Raising a lower bound with dressed operators: 7 electrons in 6 orbitals of the carbon dioxide anion with its C–O3 bond stretched to 1.40 Å

The carbon dioxide anion (CO₂⁻, SMILES O=[C][O-], with its heavy atoms numbered from the left), with its C–O3 bond stretched from 1.25 to 1.40 Å. It lies in the xy plane. Bond lengths in Å: O1–C 1.25. We keep 7 electrons in 6 localized ROHF/6-31G orbitals of the doublet, and freeze the other 16. Filled in the mean field: 1 = σ(C–O3), 2 = π(O1–C), 3 = πz(O1–C). Half filled: 4 = σ*(O1–C–O3). Empty: 5 = πz*(O1–C–O3), 6 = σ*(C–O3).

Let a_p and b_p remove an up and a down electron from orbital p, and E_pq = a_p†a_q + b_p†b_q. Then H = Σ h_pq E_pq + ½ Σ (pq|rs) (E_pq E_rs − δ_qr E_ps) is defined by these rounded integrals, with h_pq = h_qp and (pq|rs) = (qp|rs) = (rs|pq). Any others are set to zero. That can drop small repulsion integrals, apart from their mean field, which we add to h. With that and the rounding, this H is only a model of the active space. Energies are in millihartree.
h11 = −3071, h22 = −3066, h33 = −3041, h44 = −2464, h55 = −2552, h66 = −2125, h12 = −42, h14 = 62, h16 = −218, h24 = 83, h26 = 53, h35 = −139, h46 = −135
(11|11) = 736, (11|22) = 301, (11|33) = 308, (11|44) = 469, (11|55) = 484, (11|66) = 661, (22|22) = 659, (22|33) = 587, (22|44) = 398, (22|55) = 428, (22|66) = 346, (33|33) = 632, (33|44) = 380, (33|55) = 454, (33|66) = 345, (44|44) = 504, (44|55) = 462, (44|66) = 463, (55|55) = 531, (55|66) = 493, (66|66) = 656
(12|12) = 5, (13|13) = 6, (14|14) = 63, (15|15) = 34, (16|16) = 150, (23|23) = 29, (24|24) = 78, (25|25) = 12, (26|26) = 26, (34|34) = 11, (35|35) = 113, (36|36) = 6, (45|45) = 34, (46|46) = 53, (56|56) = 30
(11|12) = 8, (11|14) = 59, (11|16) = −18, (11|24) = 65, (11|26) = 30, (11|35) = −87, (11|46) = −69, (22|12) = 5, (22|14) = −25, (22|16) = 47, (22|24) = −101, (22|26) = −54, (22|35) = 111, (22|46) = 68, (33|12) = 5, (33|14) = −23, (33|16) = 50, (33|24) = −81, (33|26) = −42, (33|35) = 122, (33|46) = 56, (44|12) = −11, (44|14) = −38, (44|16) = 32, (44|24) = 55, (44|26) = 17, (44|35) = −41, (44|46) = 14, (55|14) = −21, (55|16) = 62, (55|24) = 26, (55|26) = 12, (55|35) = −37, (55|46) = 16, (66|12) = 11, (66|14) = 58, (66|16) = −19, (66|24) = 50, (66|26) = 31, (66|35) = −71, (66|46) = −41
(12|14) = 13, (12|24) = −8, (12|35) = 3, (13|15) = −14, (13|34) = −5, (13|36) = 4, (13|45) = 9, (13|56) = −11, (14|16) = −62, (14|24) = −14, (14|35) = 5, (14|46) = −29, (15|25) = −6, (15|34) = 9, (15|36) = −9, (15|45) = −21, (15|56) = 21, (16|24) = 12, (16|26) = 11, (16|35) = −18, (16|46) = 54, (23|25) = 10, (23|34) = −6, (23|36) = −4, (23|45) = −11, (23|56) = −5, (24|26) = 39, (24|35) = −74, (24|46) = −9, (25|34) = −10, (25|36) = −3, (25|45) = 9, (26|35) = −41, (34|45) = −11, (34|56) = 5, (35|46) = 17, (36|45) = 4, (36|56) = −11, (45|56) = −10

E₀ is the lowest energy of this finite-basis H for 7 electrons with total spin 1/2. ⟨H⟩ is linear in the moments γ_pq = ⟨E_pq⟩ and Γ(pq|rs) = ⟨E_pq E_rs⟩ − δ_qr γ_ps, the spin-free one- and two-electron reduced density matrices (RDMs). As H is real, we can take the state to be real, with γ_pq = γ_qp and Γ(pq|rs) = Γ(rs|pq) = Γ(qp|sr). Minimizing ⟨H⟩ over all values of the moments that meet a chosen set of necessary conditions is a semidefinite program, and gives a lower bound (the variational 2-RDM method, or bootstrap).

Our operators are the excitations E_pq, the triplet excitations M_pq = √6 b_p†a_q, the singlet pairs S_pq = b_q a_p + b_p a_q, the triplet pairs T_pq = √6 a_q a_p, the hole pairs S† and T†, and c_p = √2 a_p and c†. The square roots only clear fractions. Averaging a state over all directions of its spin leaves γ and Γ unchanged, so we always do so, for trial states too. Then γ and Γ determine the averages of our operators' products, through ⟨a_p†a_q⟩ = γ_pq/2, ⟨a_p†b_r†b_s a_q⟩ = [2Γ(pq|rs) + Γ(ps|rq)]/6 and ⟨a_p†a_r†a_s a_q⟩ = [Γ(pq|rs) − Γ(ps|rq)]/6, and the same with a and b exchanged.

The N-representability conditions that we impose are:
- Sum rules, two for the number of electrons and one for the total spin: Σ γ_pp = 7, Σ_r Γ(pq|rr) = 6γ_pq and Σ Γ(pq|qp) = −12.
- The square O†O has ⟨O†O⟩ ≥ 0 for every real combination O of the operators in a chosen basis, so that their moment matrix ⟨A†B⟩ is positive semidefinite. It has a block for each type of operator, and the constant 1 counts as type E. Complete blocks give the P (S, T), Q (S†, T†) and G (E, M) conditions.

For a cubic operator O, the three-body terms cancel in the anticommutator {O†, O} = O†O + OO†, which we take as its square. So ⟨{O†, O}⟩ ≥ 0 is one more condition on the same moments (Erdahl). Cubic operators in the basis get blocks of their own, with entries ⟨{A†, B}⟩. The blocks Ec and Ma hold the products E_pq c_r (spin 1/2) and M_pq a_r (spin 3/2), and if complete they give the T2 condition. Sc and Ta hold S_pq c_r (spin 1/2) and T_pq a_r (spin 3/2), and give T1. Not all are independent, as S_pq c_r + S_qr c_p + S_rp c_q = 0.

This H is small enough to diagonalize, so we do that first. To make a trial state, we take the main kets of the exact lowest state, and optimize and round their amplitudes. This trial state, which we don't normalize, gives an upper bound. In its kets, pq creates the singlet pair a_p†b_q† + a_q†b_p†, pp creates a_p†b_p†, and a lone p creates a_p†.
ψ = 500|11 22 33 4⟩ − 55|11 22 55 4⟩ − 36|22 33 66 4⟩ − 33|11 35 44 2⟩ − 22|11 33 44 2⟩ + 20|11 22 34 5⟩ − 19|22 33 44 6⟩ + 19|22 33 66 1⟩ − 15|11 44 55 2⟩ + 14|14 22 33 6⟩ + 12|11 26 35 4⟩ + 12|11 33 44 6⟩ − 12|22 33 55 1⟩ + 11|11 33 55 2⟩ − 9|11 22 35 4⟩ − 9|22 33 55 4⟩ + 8|11 23 44 5⟩ − 7|11 22 35 6⟩ − 6|11 33 55 4⟩ − 6|11 33 66 4⟩ + 6|16 22 33 4⟩ + 5|11 26 55 4⟩ − 5|13 22 44 5⟩ − 5|13 22 56 4⟩ − 4|11 22 55 6⟩ − 4|11 33 46 2⟩ + 4|11 35 44 6⟩ + 4|22 55 66 4⟩ − 3|12 33 55 4⟩ + 3|16 33 44 2⟩ + 3|35 44 66 2⟩ + 2|12 33 66 4⟩ + 2|22 33 55 6⟩ − 2|22 34 66 5⟩ + 2|22 44 55 6⟩ − 2|22 55 66 1⟩ + 2|33 44 66 2⟩ + |11 23 46 5⟩ + |11 24 35 6⟩ + |11 34 56 2⟩ − |11 35 66 4⟩ + |13 22 66 5⟩ − |14 35 66 2⟩ + |15 22 46 3⟩ + |22 35 44 6⟩ + |22 35 66 4⟩ − |24 33 55 1⟩ + |24 35 66 1⟩ − |33 44 66 1⟩ + |44 55 66 2⟩
Its energy is U ≈ −11794.986, and its correlation energy, counted from its first ket, is 48. The orbitals hold 1.98, 1.98, 1.96, 1.01, 0.05 and 0.02 electrons. By the gap we mean U minus the lower bound, and by a gain or loss a rise or fall of the lower bound. We also use E₀ to judge our progress and decide when to stop.

We start with every linear and quadratic operator in the basis. The bound is then −11805.14.

The solver's cost grows with the size of the moment matrix, so here we add dressed operators: fixed combinations of up to 6 terms, each of which takes only one row. To find candidates, we take the matrix that each cubic block would have if it were complete, as 1 − θ times its value at the minimizer plus θ times its value in ψ. We search it for small submatrices with a negative eigenvalue, and round the lowest eigenvectors of the most promising. There are three ways to use each: imposing only its own square, adding it to the basis as one operator, so that it can mix with the others in its block, and adding each of its terms separately. Each way includes the one before. At each step we try each candidate as one operator, and keep the one that gains most. Afterwards we compare the three ways for the winner and a random sample of the others. Choices are made before rounding, and ties or very near ties are broken arbitrarily. Gains, losses and computed bounds follow from the rounded gaps, so a very small gain or loss shows as zero. Moments, matrix entries, weights and other diagnostics are each rounded from unrounded values, so they can disagree in the last digits, or show as zero when small. Numbers are computed in floating point unless they are called proved. Proved bounds are rounded outwards, and the windows between them come from the printed numbers, as do percentages. By the minimizer we mean the optimal moments, taken near their analytic centre if they aren't unique.

The dual solution is a certificate: it writes ⟨H⟩ as the bound plus nonnegative terms, such as weighted squares. A term's slack is its value in ψ, so the slacks add up to the gap and show where the bound, or ψ, falls short. In a tight certificate, an operator's square can therefore have a large weight only if the operator nearly annihilates ψ. A certificate's split into squares isn't unique, so squares that we quote in different places can come from different splits. If a square averages to −v at the minimizer, forcing it up to zero should raise the bound by about kv²/2, where k is its stiffness. A new operator often gains more than that, since it allows other squares too. One extra solve gives the stiffness of every square: 1/k = gᵀ(∇²Φ)⁻¹g, where g is the gradient of that average with respect to the independent moments, and Φ = −μ Σ log det is the interior-point solver's barrier, summed over the blocks and scalar inequalities, at the central path's point with μ = gap/200.

Step 1. The gap is 10.15. We try 15 candidates, and show 5.
Slack in each block or other part of the certificate, leaving out any that rounds to zero: E 4.2, M 2.6, S 0.8, S† 1.9, T† 0.7.
Terms with most slack, taking at most one from each block: the square of E56 + 0.97 E15 − 0.88 E45 + 0.5 E23 + … with weight 32 has 1.4; the square of M16 − 0.66 M11 − 0.64 M66 + 0.43 M46 + … with weight 67 has 1.1.
The off-diagonal moments that lower the minimizer's energy most, relative to ψ, are Γ(22|46) = −0.04 (0.00 in ψ; coefficient 136 in ⟨H⟩, counting every term with this moment), Γ(33|46) = −0.031 (−0.001 in ψ; coefficient 112 in ⟨H⟩) and Γ(16|16) = −0.163 (−0.142 in ψ; coefficient 150 in ⟨H⟩).
The minimizer has γ55 = 0.066 (0.048 in ψ). For A = S16c5 and B = S12c3,
⟨{A†, A}⟩ = 4 − 2γ11 − 2γ55 − 2γ66 + Γ(11|55) + 2Γ(11|66) + 2Γ(16|61) + Γ(55|66) = −0.006
⟨{A†, B}⟩ = Γ(26|35) = 0.12, ⟨{B†, B}⟩ = 4 − 2γ11 − 2γ22 − 2γ33 + 2Γ(11|22) + Γ(11|33) + 2Γ(12|21) + Γ(22|33) = 3.85
So O = A − 0.03B has ⟨{O†, O}⟩ = −0.010, against 0.0052 in ψ.
θ | O | ⟨{O†, O}⟩ | in ψ | k | kv²/2 | gain from its square | as one operator | as separate terms
0 | E45c3 − 0.7 E43c5 − 0.3 E65c3 − 0.1 E43c3 + 0.1 E45c5 − 0.06 E51c3 | −0.049 | 0.024 | 250 | 0.30 | 0.34 | 0.34 | 0.39
0 | M51a6 − 0.3 M31a2 − 0.3 M63a6 + 0.1 M45a6 − 0.05 M15a6 | −0.033 | 0.031 | 880 | 0.48 | 0.46 | 0.46 | 0.50
0.7 | M11a4 − M11a6 + 0.4 M41a6 + 0.05 M61a4 − 0.03 M41a4 − 0.02 M51a3 | −0.048 | 0.0072 | 630 | 0.73 | 0.86 | 0.86 | 1.06
0.7 | S55c3 − 0.5 S44c5 + 0.3 S44c3 − 0.1 S14c3 + 0.1 S24c3 + 0.03 S11c3 | −0.070 | 0.012 | 170 | 0.42 | 0.48 | 0.48 | 0.75
0 | S16c5 − 0.03 S12c3 | −0.010 | 0.0052 | 4300 | 0.22 | 0.22 | 0.22 | 0.22
We keep M11a4 − M11a6 + 0.4 M41a6 + 0.05 M61a4 − 0.03 M41a4 − 0.02 M51a3. To see why M11a6 and M61a4 go together, note that M11a6|22 33 66 1⟩ = M61a4|11 22 33 4⟩. These kets have amplitudes 19 and 500 in ψ, so they cancel in M11a6 − 0.038 M61a4. Its square averages to 0.0080 in ψ, against 0.012 for M11a6 alone.

Step 2. The gap is 9.29. We try 18 candidates, and show 6.
The minimizer has γ55 = 0.063 (0.048 in ψ) and Γ(11|66) = 0.006 (0.012 in ψ). For A = S16c5 and B = S12c3,
⟨{A†, A}⟩ = 4 − 2γ11 − 2γ55 − 2γ66 + Γ(11|55) + 2Γ(11|66) + 2Γ(16|61) + Γ(55|66) = −0.005
⟨{A†, B}⟩ = Γ(26|35) = 0.12, ⟨{B†, B}⟩ = 4 − 2γ11 − 2γ22 − 2γ33 + 2Γ(11|22) + Γ(11|33) + 2Γ(12|21) + Γ(22|33) = 3.85
So O = A − 0.03B has ⟨{O†, O}⟩ = −0.0087, against 0.0052 in ψ.
θ | O | ⟨{O†, O}⟩ | in ψ | k | kv²/2 | gain from its square | as one operator | as separate terms
0.7 | E14c4 − 0.1 E13c5 + 0.07 E66c4 + 0.05 E16c2 + 0.035 E64c1 − 0.015 E54c3 | −0.0077 | 0.0031 | 3200 | 0.09 | 0.14 | 0.14 | 0.16
0 | M53a5 + 0.2 M61a5 + 0.1 M44a5 + 0.02 M45a6 | −0.022 | 0.017 | 320 | 0.08 | 0.12 | 0.12 | 0.14
0 | S16c5 − 0.03 S12c3 | −0.0087 | 0.0052 | 4100 | 0.16 | 0.16 | 0.16 | 0.16
0.7 | S55c3 − 0.5 S44c5 + 0.3 S44c3 − 0.1 S14c3 + 0.1 S24c3 + 0.02 S11c3 | −0.064 | 0.011 | 160 | 0.33 | 0.36 | 0.36 | 0.45
0.7 | S55c3 − 0.6 S44c5 + 0.4 S44c3 − 0.1 S14c3 + 0.1 S24c3 | −0.067 | 0.017 | 110 | 0.25 | 0.28 | 0.28 | 0.33
0.7 | T12a6 − 0.5 T24a6 − 0.4 T14a6 | −0.015 | 0.0018 | 1600 | 0.18 | 0.24 | 0.24 | 0.25
We keep S55c3 − 0.5 S44c5 + 0.3 S44c3 − 0.1 S14c3 + 0.1 S24c3 + 0.02 S11c3. Note that S44c5|11 35 44 2⟩ = −2 S24c3|11 22 33 4⟩. These kets have amplitudes −33 and 500 in ψ, so they cancel in S44c5 − 0.13 S24c3. Its square averages to 0.024 in ψ, against 0.064 for S44c5 alone.

Step 3. The gap is 8.93. We try 15 candidates, and show 6.
The minimizer has γ55 = 0.062 (0.048 in ψ) and γ46 = −0.010 (0.003 in ψ; coefficient −270 in ⟨H⟩). For A = S56c1, B = S45c1, C = S15c6 and D = S34c1,
⟨{A†, A}⟩ = 4 − 2γ11 − 2γ55 − 2γ66 + Γ(11|55) + Γ(11|66) + 2Γ(55|66) + 2Γ(56|65) = 0.002
⟨{A†, B}⟩ = −2γ46 + Γ(11|46) + 2Γ(45|56) + 2Γ(46|55) = 0.022, ⟨{B†, B}⟩ = 4 − 2γ11 − 2γ44 − 2γ55 + Γ(11|44) + Γ(11|55) + 2Γ(44|55) + 2Γ(45|54) = 0.050
⟨{A†, C}⟩ = −2 + γ11 + γ55 + γ66 − Γ(11|55) − Γ(15|51) + Γ(16|61) − Γ(55|66) − Γ(56|65) = −0.002, ⟨{B†, C}⟩ = γ46 + Γ(14|61) − Γ(45|56) − Γ(46|55) = −0.013, ⟨{C†, C}⟩ = 4 − 2γ11 − 2γ55 − 2γ66 + 2Γ(11|55) + Γ(11|66) + 2Γ(15|51) + Γ(55|66) = −0.002
⟨{A†, D}⟩ = 2Γ(35|46) + 2Γ(36|45) = −0.11, ⟨{B†, D}⟩ = −2γ35 + Γ(11|35) + 2Γ(34|45) + 2Γ(35|44) = 0.16, ⟨{C†, D}⟩ = −Γ(35|46) − Γ(36|45) = 0.06, ⟨{D†, D}⟩ = 4 − 2γ11 − 2γ33 − 2γ44 + Γ(11|33) + Γ(11|44) + 2Γ(33|44) + 2Γ(34|43) = 1.98
So O = A − 0.7B − 0.6C + 0.1D has ⟨{O†, O}⟩ = −0.045, against 0.027 in ψ.
θ | O | ⟨{O†, O}⟩ | in ψ | k | kv²/2 | gain from its square | as one operator | as separate terms
0.7 | M53a5 + 0.2 M22a3 + 0.1 M61a5 + 0.05 M44a5 | −0.023 | 0.0055 | 390 | 0.10 | 0.12 | 0.12 | 0.14
0 | S56c1 + 0.9 S55c3 − 0.7 S45c1 + 0.1 S11c3 − 0.1 S14c3 + 0.1 S34c1 | −0.078 | 0.081 | 170 | 0.52 | 0.44 | 0.49 | 0.85
0 | S56c1 − 0.5 S45c1 + 0.1 S34c1 | −0.027 | 0.019 | 1100 | 0.40 | 0.24 | 0.47 | 0.53
0.7 | S45c3 − 0.8 S34c5 + 0.05 S33c4 − 0.05 S55c4 + 0.02 S33c2 | −0.031 | 0.0051 | 170 | 0.08 | 0.12 | 0.12 | 0.17
0 | S56c1 − 0.7 S45c1 − 0.6 S15c6 + 0.1 S34c1 | −0.045 | 0.027 | 380 | 0.38 | 0.25 | 0.50 | 0.53
0 | T15a6 + 0.03 T12a3 | −0.010 | 0.0088 | 1500 | 0.08 | 0.08 | 0.08 | 0.08
We keep S56c1 − 0.7 S45c1 − 0.6 S15c6 + 0.1 S34c1. Since S15c6 takes an electron from the nearly empty σ*(C–O3), and its adjoint puts an electron into the nearly full σ(C–O3), both nearly annihilate ψ, and its square averages to only 0.0078 there.

Step 4. The gap is 8.43. We try 17 candidates, and show 6.
The minimizer has Γ(11|66) = 0.006 (0.012 in ψ) and Γ(22|66) = 0.029 (0.036 in ψ). For A = S16c2 and B = S11c6,
⟨{A†, A}⟩ = 4 − 2γ11 − 2γ22 − 2γ66 + Γ(11|22) + 2Γ(11|66) + 2Γ(16|61) + Γ(22|66) = −0.002
⟨{A†, B}⟩ = 2γ12 − 2Γ(11|12) + 2Γ(16|62) = 0.012, ⟨{B†, B}⟩ = 8 − 8γ11 − 4γ66 + 4Γ(11|11) + 4Γ(11|66) = 0.015
So O = A − 0.5B has ⟨{O†, O}⟩ = −0.010, against 0.0093 in ψ.
θ | O | ⟨{O†, O}⟩ | in ψ | k | kv²/2 | gain from its square | as one operator | as separate terms
0 | E43c5 − E45c3 + 0.2 E43c3 − 0.15 E45c5 | −0.017 | 0.032 | 110 | 0.02 | 0.02 | 0.02 | 0.03
0.7 | M53a5 + 0.2 M22a3 + 0.1 M61a5 + 0.05 M44a5 | −0.022 | 0.0055 | 350 | 0.08 | 0.12 | 0.12 | 0.13
0 | M53a5 + 0.1 M44a5 + 0.1 M61a5 − 0.03 M14a5 + 0.03 M24a5 | −0.022 | 0.016 | 360 | 0.09 | 0.12 | 0.12 | 0.17
0 | S16c2 − 0.5 S11c6 | −0.010 | 0.0093 | 4100 | 0.21 | 0.25 | 0.25 | 0.25
0.7 | S45c3 − 0.8 S34c5 − 0.3 S44c6 + 0.05 S33c4 − 0.05 S55c4 + 0.02 S33c2 | −0.039 | 0.0063 | 130 | 0.10 | 0.13 | 0.13 | 0.15
0 | S16c2 − 0.5 S11c6 − 0.4 S46c1 | −0.015 | 0.0091 | 2100 | 0.24 | 0.22 | 0.22 | 0.28
We keep S16c2 − 0.5 S11c6. Since S11c6 takes an electron from the nearly empty σ*(C–O3), and its adjoint puts an electron into the nearly full σ(C–O3), both nearly annihilate ψ, and its square averages to only 0.024 there.

Step 5. The gap is 8.18. We try 16 candidates, and show 5.
The minimizer has Γ(22|46) = −0.027 (0.000 in ψ; coefficient 136 in ⟨H⟩) and Γ(66|66) = 0.019 (0.014 in ψ). For A = M62a6 and B = M42a6,
⟨{A†, A}⟩ = 3γ66 − Γ(22|66) − 2Γ(26|62) − 3Γ(66|66) = −0.006
⟨{A†, B}⟩ = 3γ46 − 2Γ(22|46) − Γ(24|62) − 3Γ(46|66) = 0.017, ⟨{B†, B}⟩ = 3γ44 − 2Γ(22|44) + Γ(22|66) − Γ(24|42) − Γ(26|62) − 2Γ(44|66) − Γ(46|64) = 0.07
So O = A − 0.2B has ⟨{O†, O}⟩ = −0.010, against 0.010 in ψ.
θ | O | ⟨{O†, O}⟩ | in ψ | k | kv²/2 | gain from its square | as one operator | as separate terms
0 | E45c3 − 0.9 E43c5 − 0.1 E43c3 + 0.1 E45c5 − 0.05 E15c5 − 0.05 E51c3 | −0.034 | 0.023 | 150 | 0.09 | 0.11 | 0.11 | 0.12
0 | M62a6 − 0.04 M24a6 | −0.012 | 0.012 | 2100 | 0.15 | 0.18 | 0.22 | 0.22
0 | M62a6 − 0.2 M42a6 | −0.010 | 0.010 | 2200 | 0.11 | 0.14 | 0.18 | 0.18
0 | M62a6 − 0.4 M64a6 | −0.012 | 0.013 | 1600 | 0.12 | 0.15 | 0.18 | 0.18
0.7 | T34a5 + 0.9 T13a5 − 0.6 T23a5 | −0.025 | 0.0046 | 230 | 0.07 | 0.12 | 0.12 | 0.14
We keep M62a6 − 0.04 M24a6.

Step 6. The gap is 7.96. We try 16 candidates, and show 5.
The minimizer has Γ(11|14) = 0.007 (0.001 in ψ; coefficient 118 in ⟨H⟩) and Γ(15|45) = 0.07 (0.02 in ψ; coefficient −42 in ⟨H⟩). For A = S14c6, B = S44c6, C = S11c6 and D = S55c6,
⟨{A†, A}⟩ = 4 − 2γ11 − 2γ44 − 2γ66 + 2Γ(11|44) + Γ(11|66) + 2Γ(14|41) + Γ(44|66) = 0.009
⟨{A†, B}⟩ = −4γ14 + 4Γ(14|44) + 2Γ(14|66) = −0.015, ⟨{B†, B}⟩ = 8 − 8γ44 − 4γ66 + 4Γ(44|44) + 4Γ(44|66) = 0.012
⟨{A†, C}⟩ = −4γ14 + 4Γ(11|14) + 2Γ(14|66) = −0.004, ⟨{B†, C}⟩ = 4Γ(14|14) = 0.007, ⟨{C†, C}⟩ = 8 − 8γ11 − 4γ66 + 4Γ(11|11) + 4Γ(11|66) = 0.016
⟨{A†, D}⟩ = 4Γ(15|45) = 0.27, ⟨{B†, D}⟩ = 4Γ(45|45) = 0.00, ⟨{C†, D}⟩ = 4Γ(15|15) = −0.26, ⟨{D†, D}⟩ = 8 − 8γ55 − 4γ66 + 4Γ(55|55) + 4Γ(55|66) = 7.72
So O = A + 0.7B − 0.5C − 0.05D has ⟨{O†, O}⟩ = −0.024, against 0.019 in ψ.
θ | O | ⟨{O†, O}⟩ | in ψ | k | kv²/2 | gain from its square | as one operator | as separate terms
0 | E45c3 − 0.9 E43c5 − 0.2 E43c3 + 0.1 E45c5 − 0.05 E15c5 − 0.05 E51c3 | −0.030 | 0.033 | 140 | 0.06 | 0.06 | 0.06 | 0.08
0 | M53a5 + 0.1 M44a5 + 0.1 M61a5 − 0.03 M14a5 + 0.03 M24a5 | −0.026 | 0.016 | 390 | 0.13 | 0.16 | 0.16 | 0.22
0.7 | M53a5 + 0.1 M61a5 + 0.05 M44a5 | −0.023 | 0.0064 | 410 | 0.11 | 0.15 | 0.15 | 0.16
0 | S14c6 − 0.9 S46c1 + 0.8 S44c6 − 0.5 S11c6 + 0.4 S44c1 − 0.1 S55c6 | −0.060 | 0.062 | 75 | 0.14 | 0.15 | 0.26 | 0.39
0 | S14c6 + 0.7 S44c6 − 0.5 S11c6 − 0.05 S55c6 | −0.024 | 0.019 | 340 | 0.10 | 0.13 | 0.23 | 0.32
We keep S14c6 − 0.9 S46c1 + 0.8 S44c6 − 0.5 S11c6 + 0.4 S44c1 − 0.1 S55c6.

Step 7. The gap is 7.70. We try 16 candidates, and show 6.
The minimizer has γ14 = 0.002 (−0.003 in ψ; coefficient 124 in ⟨H⟩) and Γ(22|66) = 0.025 (0.036 in ψ). For A = T12a6, B = T24a6 and C = T14a6,
⟨{A†, A}⟩ = 6 − 3γ11 − 3γ22 − 3γ66 + Γ(11|22) + Γ(11|66) − Γ(12|21) − Γ(16|61) + Γ(22|66) − Γ(26|62) = 0.004
⟨{A†, B}⟩ = 3γ14 + Γ(12|24) − Γ(14|22) − Γ(14|66) + Γ(16|64) = 0.013, ⟨{B†, B}⟩ = 6 − 3γ22 − 3γ44 − 3γ66 + Γ(22|44) + Γ(22|66) − Γ(24|42) − Γ(26|62) + Γ(44|66) − Γ(46|64) = 0.010
⟨{A†, C}⟩ = −3γ24 + Γ(11|24) − Γ(12|41) + Γ(24|66) − Γ(26|64) = 0.005, ⟨{B†, C}⟩ = −3γ12 + Γ(12|44) + Γ(12|66) − Γ(14|42) − Γ(16|62) = −0.007, ⟨{C†, C}⟩ = 6 − 3γ11 − 3γ44 − 3γ66 + Γ(11|44) + Γ(11|66) − Γ(14|41) − Γ(16|61) + Γ(44|66) − Γ(46|64) = 0.014
So O = A − 0.8B − 0.5C has ⟨{O†, O}⟩ = −0.018, against 0.0031 in ψ.
θ | O | ⟨{O†, O}⟩ | in ψ | k | kv²/2 | gain from its square | as one operator | as separate terms
0 | E45c3 − 0.9 E43c5 − 0.2 E56c5 − 0.1 E43c3 + 0.1 E45c5 − 0.04 E51c3 | −0.027 | 0.022 | 120 | 0.04 | 0.05 | 0.05 | 0.07
0.7 | M53a5 + 0.2 M22a3 + 0.1 M61a5 + 0.05 M44a5 | −0.023 | 0.0055 | 300 | 0.08 | 0.11 | 0.11 | 0.12
0 | M53a5 + 0.06 M44a5 | −0.017 | 0.0077 | 300 | 0.04 | 0.07 | 0.07 | 0.07
0 | S34c5 − 0.9 S45c3 + 0.4 S36c5 + 0.4 S44c6 − 0.1 S33c4 + 0.1 S55c4 | −0.045 | 0.028 | 93 | 0.09 | 0.09 | 0.10 | 0.18
0.7 | T12a6 − 0.7 T24a6 − 0.5 T14a6 | −0.016 | 0.0022 | 870 | 0.11 | 0.12 | 0.12 | 0.14
0 | T12a6 − 0.8 T24a6 − 0.5 T14a6 | −0.018 | 0.0031 | 760 | 0.12 | 0.13 | 0.13 | 0.14
We keep T12a6 − 0.8 T24a6 − 0.5 T14a6.

Step 8. The gap is 7.57. We try 14 candidates, and show 5.
Slack by part: E 2.7, M 1.0, S 0.3, S† 1.7, T† 0.5, Ma 0.5, Sc 0.8, Ta 0.1.
Off the diagonal, the energy is lowered most by Γ(22|46) = −0.024 (0.000 in ψ; coefficient 136 in ⟨H⟩), Γ(16|16) = −0.161 (−0.142 in ψ; coefficient 150 in ⟨H⟩), γ16 = 0.001 (−0.005 in ψ; coefficient −436 in ⟨H⟩) and Γ(22|35) = −0.128 (−0.118 in ψ; coefficient 222 in ⟨H⟩).
The minimizer has Γ(55|55) = 0.045 (0.029 in ψ) and Γ(34|45) = 0.12 (0.08 in ψ; coefficient −22 in ⟨H⟩). For A = M53a5, B = M61a5 and C = M44a5,
⟨{A†, A}⟩ = 3γ55 − Γ(33|55) − 2Γ(35|53) − 3Γ(55|55) = −0.006
⟨{A†, B}⟩ = −2Γ(13|56) − Γ(16|53) = −0.023, ⟨{B†, B}⟩ = 3γ66 + Γ(11|55) − 2Γ(11|66) − Γ(15|51) − Γ(16|61) − 2Γ(55|66) − Γ(56|65) = 0.15
⟨{A†, C}⟩ = −2Γ(34|45) − Γ(35|44) = −0.20, ⟨{B†, C}⟩ = −2Γ(14|46) − Γ(16|44) = −0.09, ⟨{C†, C}⟩ = 3γ44 − 3Γ(44|44) − Γ(44|55) − 2Γ(45|54) = 2.96
So O = A + 0.2B + 0.1C has ⟨{O†, O}⟩ = −0.023, against 0.017 in ψ.
θ | O | ⟨{O†, O}⟩ | in ψ | k | kv²/2 | gain from its square | as one operator | as separate terms
0.7 | M53a5 + 0.1 M61a5 + 0.05 M44a5 | −0.023 | 0.0064 | 340 | 0.09 | 0.11 | 0.11 | 0.13
0 | M53a5 + 0.2 M61a5 + 0.1 M44a5 | −0.023 | 0.017 | 320 | 0.08 | 0.11 | 0.11 | 0.13
0.7 | S45c3 − 0.8 S34c5 + 0.05 S33c4 − 0.05 S55c4 + 0.02 S33c2 | −0.019 | 0.0051 | 140 | 0.03 | 0.04 | 0.07 | 0.11
0 | S55c3 − 0.4 S45c1 − 0.1 S14c3 − 0.07 S12c3 + 0.04 S24c3 + 0.03 S11c3 | −0.016 | 0.026 | 250 | 0.03 | 0.05 | 0.20 | 0.37
0.7 | T34a5 + 0.8 T13a5 − 0.6 T23a5 | −0.024 | 0.0037 | 240 | 0.07 | 0.12 | 0.14 | 0.15
We keep S55c3 − 0.4 S45c1 − 0.1 S14c3 − 0.07 S12c3 + 0.04 S24c3 + 0.03 S11c3. Note that S55c3|22 33 55 1⟩ = −2 S14c3|11 22 33 4⟩. These kets have amplitudes −12 and 500 in ψ, so they cancel in S55c3 − 0.048 S14c3. Its square averages to 0.0077 in ψ, against 0.012 for S55c3 alone.

Step 9. The gap is 7.37. We try 15 candidates, and show 4.
Terms with most slack: the square of E35 − 0.86 E11 − 0.72 E24 − 0.69 E66 + … with weight 86 has 0.7; the square of M16 − 0.38 M11 − 0.29 M14 + 0.27 M46 + … with weight 73 has 0.6.
The minimizer has Γ(55|55) = 0.048 (0.029 in ψ). For A = M53a5 and B = M44a5,
⟨{A†, A}⟩ = 3γ55 − Γ(33|55) − 2Γ(35|53) − 3Γ(55|55) = −0.010
⟨{A†, B}⟩ = −2Γ(34|45) − Γ(35|44) = −0.21, ⟨{B†, B}⟩ = 3γ44 − 3Γ(44|44) − Γ(44|55) − 2Γ(45|54) = 2.95
So O = A + 0.1B has ⟨{O†, O}⟩ = −0.023, against 0.016 in ψ.
θ | O | ⟨{O†, O}⟩ | in ψ | k | kv²/2 | gain from its square | as one operator | as separate terms
0 | M53a5 + 0.1 M44a5 | −0.023 | 0.016 | 560 | 0.15 | 0.18 | 0.18 | 0.26
0.7 | M53a5 − 0.1 M23a4 + 0.1 M61a5 + 0.05 M44a5 | −0.029 | 0.0057 | 700 | 0.29 | 0.34 | 0.34 | 0.36
0 | S34c5 − S45c3 + 0.4 S15c3 + 0.4 S36c5 − 0.1 S33c4 + 0.1 S55c4 | −0.040 | 0.028 | 100 | 0.08 | 0.09 | 0.14 | 0.20
0.7 | S16c5 + 0.1 S12c5 + 0.06 S66c3 − 0.02 S12c3 + 0.02 S14c3 | −0.0089 | 0.0034 | 3000 | 0.12 | 0.12 | 0.13 | 0.20
We keep M53a5 − 0.1 M23a4 + 0.1 M61a5 + 0.05 M44a5.

Step 10. The gap is 7.03. We try 13 candidates, and show 6.
The minimizer has γ55 = 0.064 (0.048 in ψ). For A = T15a6 and B = T12a3,
⟨{A†, A}⟩ = 6 − 3γ11 − 3γ55 − 3γ66 + Γ(11|55) + Γ(11|66) − Γ(15|51) − Γ(16|61) + Γ(55|66) − Γ(56|65) = −0.004
⟨{A†, B}⟩ = Γ(25|36) − Γ(26|35) = −0.15, ⟨{B†, B}⟩ = 6 − 3γ11 − 3γ22 − 3γ33 + Γ(11|22) + Γ(11|33) − Γ(12|21) − Γ(13|31) + Γ(22|33) − Γ(23|32) = 5.77
So O = A + 0.03B has ⟨{O†, O}⟩ = −0.0078, against 0.0088 in ψ.
θ | O | ⟨{O†, O}⟩ | in ψ | k | kv²/2 | gain from its square | as one operator | as separate terms
0 | E11c6 − 0.7 E44c6 − 0.67 E22c6 + 0.2 E55c6 − 0.16 E61c1 + 0.1 E41c1 | −0.024 | 0.035 | 330 | 0.10 | 0.10 | 0.10 | 0.13
0 | S16c5 − 0.03 S12c3 | −0.0056 | 0.0052 | 2800 | 0.04 | 0.04 | 0.05 | 0.05
0.7 | S16c5 + 0.1 S12c5 + 0.1 S36c4 + 0.06 S66c3 − 0.02 S12c3 + 0.02 S14c3 | −0.0095 | 0.0033 | 2900 | 0.13 | 0.12 | 0.14 | 0.24
0 | S44c3 + S55c3 + 0.6 S33c5 + 0.4 S24c5 + 0.4 S26c3 − 0.1 S14c3 | −0.051 | 0.046 | 24 | 0.03 | 0.02 | 0.03 | 0.08
0 | T15a6 + 0.03 T12a3 | −0.0078 | 0.0088 | 1100 | 0.03 | 0.03 | 0.03 | 0.03
0.7 | T13a6 + 0.9 T15a6 + 0.4 T25a6 − 0.33 T12a5 − 0.3 T34a6 + 0.2 T14a5 | −0.019 | 0.0073 | 690 | 0.12 | 0.13 | 0.13 | 0.14
We keep S16c5 + 0.1 S12c5 + 0.1 S36c4 + 0.06 S66c3 − 0.02 S12c3 + 0.02 S14c3.

Step 11. The gap is 6.89. We try 14 candidates, and show 5.
The minimizer has Γ(11|66) = 0.008 (0.012 in ψ) and Γ(33|66) = 0.031 (0.036 in ψ). For A = S16c3 and B = S12c5,
⟨{A†, A}⟩ = 4 − 2γ11 − 2γ33 − 2γ66 + Γ(11|33) + 2Γ(11|66) + 2Γ(16|61) + Γ(33|66) = 0.0021
⟨{A†, B}⟩ = Γ(26|53) = −0.024, ⟨{B†, B}⟩ = 4 − 2γ11 − 2γ22 − 2γ55 + 2Γ(11|22) + Γ(11|55) + 2Γ(12|21) + Γ(22|55) = 0.081
So O = A + 0.3B has ⟨{O†, O}⟩ = −0.0050, against 0.0058 in ψ.
θ | O | ⟨{O†, O}⟩ | in ψ | k | kv²/2 | gain from its square | as one operator | as separate terms
0 | M51a6 + 0.3 M11a3 − 0.3 M31a2 + 0.05 M45a6 − 0.03 M15a6 | −0.018 | 0.012 | 1200 | 0.19 | 0.22 | 0.37 | 0.42
0.7 | M51a6 − 0.3 M32a6 + 0.25 M54a6 − 0.24 M31a2 + 0.03 M45a6 − 0.017 M15a6 | −0.014 | 0.0059 | 1500 | 0.15 | 0.19 | 0.24 | 0.32
0.7 | S12c6 − 0.8 S16c2 + 0.5 S24c6 − 0.4 S46c2 + 0.2 S11c6 − 0.1 S66c2 | −0.026 | 0.0048 | 190 | 0.06 | 0.07 | 0.11 | 0.17
0 | S16c3 + 0.3 S12c5 | −0.0050 | 0.0058 | 3500 | 0.04 | 0.06 | 0.08 | 0.08
0.7 | T13a6 + 0.3 T15a6 + 0.3 T25a6 − 0.3 T34a6 − 0.26 T12a5 + 0.13 T14a5 | −0.013 | 0.0045 | 1400 | 0.12 | 0.13 | 0.13 | 0.15
We keep M51a6 + 0.3 M11a3 − 0.3 M31a2 + 0.05 M45a6 − 0.03 M15a6.

Step 12. The gap is 6.52. We try 12 candidates, and show 5.
The minimizer has γ66 = 0.0219 (0.0202 in ψ). For A = T13a6 and B = T12a5,
⟨{A†, A}⟩ = 6 − 3γ11 − 3γ33 − 3γ66 + Γ(11|33) + Γ(11|66) − Γ(13|31) − Γ(16|61) + Γ(33|66) − Γ(36|63) = 0.002
⟨{A†, B}⟩ = Γ(23|56) − Γ(26|53) = 0.036, ⟨{B†, B}⟩ = 6 − 3γ11 − 3γ22 − 3γ55 + Γ(11|22) + Γ(11|55) − Γ(12|21) − Γ(15|51) + Γ(22|55) − Γ(25|52) = 0.14
So O = A − 0.2B has ⟨{O†, O}⟩ = −0.0068, against 0.0087 in ψ.
θ | O | ⟨{O†, O}⟩ | in ψ | k | kv²/2 | gain from its square | as one operator | as separate terms
0 | E51c6 + 0.4 E52c6 − 0.2 E31c2 + 0.06 E34c6 | −0.010 | 0.013 | 1600 | 0.08 | 0.07 | 0.07 | 0.09
0 | M63a6 − 0.3 M43a6 − 0.2 M62a5 − 0.1 M54a6 − 0.1 M61a5 | −0.013 | 0.011 | 730 | 0.06 | 0.06 | 0.29 | 0.32
0 | T13a6 + 0.3 T25a6 − 0.2 T12a5 − 0.2 T34a6 | −0.012 | 0.0060 | 1300 | 0.09 | 0.08 | 0.08 | 0.10
0 | T13a6 − 0.2 T12a5 | −0.0068 | 0.0087 | 1200 | 0.03 | 0.03 | 0.03 | 0.03
0.7 | T13a6 + 0.4 T25a6 − 0.4 T34a6 − 0.2 T12a5 + 0.1 T14a5 + 0.1 T24a5 | −0.014 | 0.0039 | 1200 | 0.12 | 0.11 | 0.11 | 0.12
We keep M63a6 − 0.3 M43a6 − 0.2 M62a5 − 0.1 M54a6 − 0.1 M61a5.

Step 13. The gap is 6.23. We try 13 candidates, and show 4.
θ | O | ⟨{O†, O}⟩ | in ψ | k | kv²/2 | gain from its square | as one operator | as separate terms
0 | E66c1 + 0.5 E22c1 − 0.5 E33c1 − 0.5 E55c1 − 0.15 E16c6 | −0.0094 | 0.032 | 220 | 0.01 | 0.01 | 0.01 | 0.01
0 | M53a5 + 0.9 M11a3 − 0.3 M41a5 − 0.1 M31a4 + 0.1 M44a5 − 0.06 M14a5 | −0.019 | 0.033 | 420 | 0.08 | 0.06 | 0.18 | 0.22
0 | M11a3 + 0.8 M53a5 − 0.2 M31a4 − 0.2 M41a5 + 0.06 M44a5 | −0.011 | 0.017 | 560 | 0.03 | 0.02 | 0.09 | 0.15
0 | S44c5 − 0.5 S45c2 + 0.3 S36c4 − 0.3 S55c3 − 0.2 S24c3 − 0.1 S13c4 | −0.023 | 0.036 | 100 | 0.03 | 0.02 | 0.05 | 0.12
We keep M53a5 + 0.9 M11a3 − 0.3 M41a5 − 0.1 M31a4 + 0.1 M44a5 − 0.06 M14a5.

Step 14. The gap is 6.05. We try 13 candidates, and show 5.
The minimizer has Γ(22|26) = 0.013 (0.002 in ψ; coefficient −108 in ⟨H⟩) and Γ(24|62) = 0.027 (0.005 in ψ; coefficient 78 in ⟨H⟩). For A = M64a6, B = M62a6, C = M22a6 and D = M42a6,
⟨{A†, A}⟩ = 3γ66 − Γ(44|66) − 2Γ(46|64) − 3Γ(66|66) = 0.002
⟨{A†, B}⟩ = −Γ(24|66) − 2Γ(26|64) = −0.0027, ⟨{B†, B}⟩ = 3γ66 − Γ(22|66) − 2Γ(26|62) − 3Γ(66|66) = 0.006
⟨{A†, C}⟩ = −Γ(22|46) − 2Γ(24|62) = −0.016, ⟨{B†, C}⟩ = 3γ26 − 3Γ(22|26) − 3Γ(26|66) = −0.015, ⟨{C†, C}⟩ = 3γ22 − 3Γ(22|22) − Γ(22|66) − 2Γ(26|62) = 0.04
⟨{A†, D}⟩ = −3Γ(24|64) = 0.014, ⟨{B†, D}⟩ = 3γ46 − 2Γ(22|46) − Γ(24|62) − 3Γ(46|66) = 0.011, ⟨{C†, D}⟩ = 3γ24 − 3Γ(22|24) − 2Γ(24|66) − Γ(26|64) = −0.011, ⟨{D†, D}⟩ = 3γ44 − 2Γ(22|44) + Γ(22|66) − Γ(24|42) − Γ(26|62) − 2Γ(44|66) − Γ(46|64) = 0.05
So O = A + 0.9B + 0.4C − 0.3D has ⟨{O†, O}⟩ = −0.022, against 0.022 in ψ.
θ | O | ⟨{O†, O}⟩ | in ψ | k | kv²/2 | gain from its square | as one operator | as separate terms
0 | E66c1 + 0.5 E22c1 − 0.5 E33c1 − 0.5 E55c1 − 0.15 E16c6 | −0.010 | 0.032 | 210 | 0.01 | 0.01 | 0.01 | 0.01
0 | M64a6 + 0.9 M62a6 + 0.4 M22a6 − 0.3 M42a6 | −0.022 | 0.022 | 270 | 0.07 | 0.08 | 0.09 | 0.13
0.7 | S12c6 − 0.8 S16c2 + 0.6 S24c6 − 0.2 S46c2 | −0.024 | 0.0062 | 160 | 0.05 | 0.04 | 0.07 | 0.09
0 | S12c6 + 0.9 S24c6 − 0.3 S44c2 | −0.019 | 0.012 | 310 | 0.06 | 0.05 | 0.08 | 0.09
0 | T12a6 − 0.9 T24a6 + 0.4 T14a6 + 0.4 T23a5 − 0.4 T34a5 − 0.3 T13a5 | −0.017 | 0.015 | 330 | 0.05 | 0.03 | 0.07 | 0.08
We keep M64a6 + 0.9 M62a6 + 0.4 M22a6 − 0.3 M42a6.

Step 15. The gap is 5.96. We try 11 candidates, and show 5.
The minimizer has Γ(24|62) = 0.027 (0.005 in ψ; coefficient 78 in ⟨H⟩) and Γ(22|66) = 0.022 (0.036 in ψ). For A = S26c4, B = S66c2, C = S44c2 and D = S11c2,
⟨{A†, A}⟩ = 4 − 2γ22 − 2γ44 − 2γ66 + Γ(22|44) + 2Γ(22|66) + 2Γ(26|62) + Γ(44|66) = 0.0145
⟨{A†, B}⟩ = 2γ46 + 2Γ(24|62) − 2Γ(46|66) = 0.0288, ⟨{B†, B}⟩ = 8 − 4γ22 − 8γ66 + 4Γ(22|66) + 4Γ(66|66) = 0.074
⟨{A†, C}⟩ = 2γ46 − 2Γ(22|46) − 2Γ(24|62) − 2Γ(44|46) = −0.017, ⟨{B†, C}⟩ = 4Γ(46|46) = −0.005, ⟨{C†, C}⟩ = 8 − 4γ22 − 8γ44 + 4Γ(22|44) + 4Γ(44|44) = 0.039
⟨{A†, D}⟩ = −2Γ(14|16) = −0.083, ⟨{B†, D}⟩ = 4Γ(16|16) = −0.61, ⟨{C†, D}⟩ = 4Γ(14|14) = 0.01, ⟨{D†, D}⟩ = 8 − 8γ11 − 4γ22 + 4Γ(11|11) + 4Γ(11|22) = 7.87
So O = A − 0.6B + 0.3C − 0.04D has ⟨{O†, O}⟩ = −0.0086, against 0.028 in ψ.
θ | O | ⟨{O†, O}⟩ | in ψ | k | kv²/2 | gain from its square | as one operator | as separate terms
0 | E66c1 + 0.5 E22c1 − 0.5 E33c1 − 0.5 E55c1 − 0.15 E16c6 | −0.010 | 0.032 | 200 | 0.01 | 0.01 | 0.01 | 0.01
0 | E66c1 − 0.5 E55c1 + 0.44 E22c1 − 0.44 E33c1 − 0.15 E16c6 − 0.1 E46c6 | −0.016 | 0.027 | 260 | 0.03 | 0.02 | 0.02 | 0.02
0 | M23a5 + 0.8 M43a5 + 0.4 M54a5 − 0.07 M53a4 − 0.03 M51a3 | −0.0080 | 0.012 | 200 | 0.01 | 0.00 | 0.09 | 0.12
0 | S26c4 − 0.7 S66c2 + 0.5 S44c2 + 0.4 S26c1 + 0.3 S44c6 − 0.04 S11c2 | −0.022 | 0.034 | 110 | 0.03 | 0.02 | 0.03 | 0.08
0 | S26c4 − 0.6 S66c2 + 0.3 S44c2 − 0.04 S11c2 | −0.0086 | 0.028 | 270 | 0.01 | 0.01 | 0.02 | 0.04
We keep M23a5 + 0.8 M43a5 + 0.4 M54a5 − 0.07 M53a4 − 0.03 M51a3.

With 15 dressed operators, the bound is −11800.86 and the gap is 5.87. We stop here to keep the program small. The operators' squares alone would leave a gap of 6.95, and their separate terms (56 operators) would leave 5.46.
For comparison, a greedy search with up to 15 plain operators, which also adds many operators at once and prunes them, picks these, with the gap after each: M11a4, M11a6, M31a5, M41a4 and M61a4 → 8.89; T12a6, T14a6 and T24a6 → 8.43; M43a5 → 8.23. It takes one more step, to a gap of 7.53 with 15 operators added in all, but we undo it because it gains less per operator than this search's threshold for a last step, about 1.5% of the gap. For the dressed operators the threshold was 0.5%, so the comparison isn't on equal terms.

Completing every cubic block would leave a gap of 1.703.

The sum-of-squares certificate for the conditions that we chose, rounded to rational numbers and verified in exact arithmetic, proves E₀ ≥ −11800.86. These are some of its main squares:
weight | operator | slack
182 | E35 − 0.63 E24 − 0.45 E26 − 1.15 + … | 0.4
165 | E16 − 0.48 E11 − 0.45 E14 + 0.59 + … | 0.4
151 | T23† + 0.21 T34† + 0.13 T25† + 0.08 T13† + … | 0.03
120 | S11† + 0.13 S44† − 0.09 S46† − 0.08 S16† + … | 0.1
120 | M16 − 0.13 M14 − 0.13 M11 − 0.09 M55 + … | 0.3
75 | S33† + 0.4 S35† − 0.1 S12† + 0.1 S55† + … | 0.02
Note that S33†|11 22 55 4⟩ = S55†|11 22 33 4⟩. These kets have amplitudes −55 and 500 in ψ, so they cancel in S33† + 0.11 S55†. Its square averages to 0.0058 in ψ, against 0.051 for S33† alone.

With the trial state, we have proved −11800.86 ≤ E₀ ≤ −11794.98, a window of 5.88, or 12% of ψ's correlation energy. Our earlier diagonalization gave E₀ ≈ −11795.23, so the lower bound is off by 5.63 and the upper by 0.25.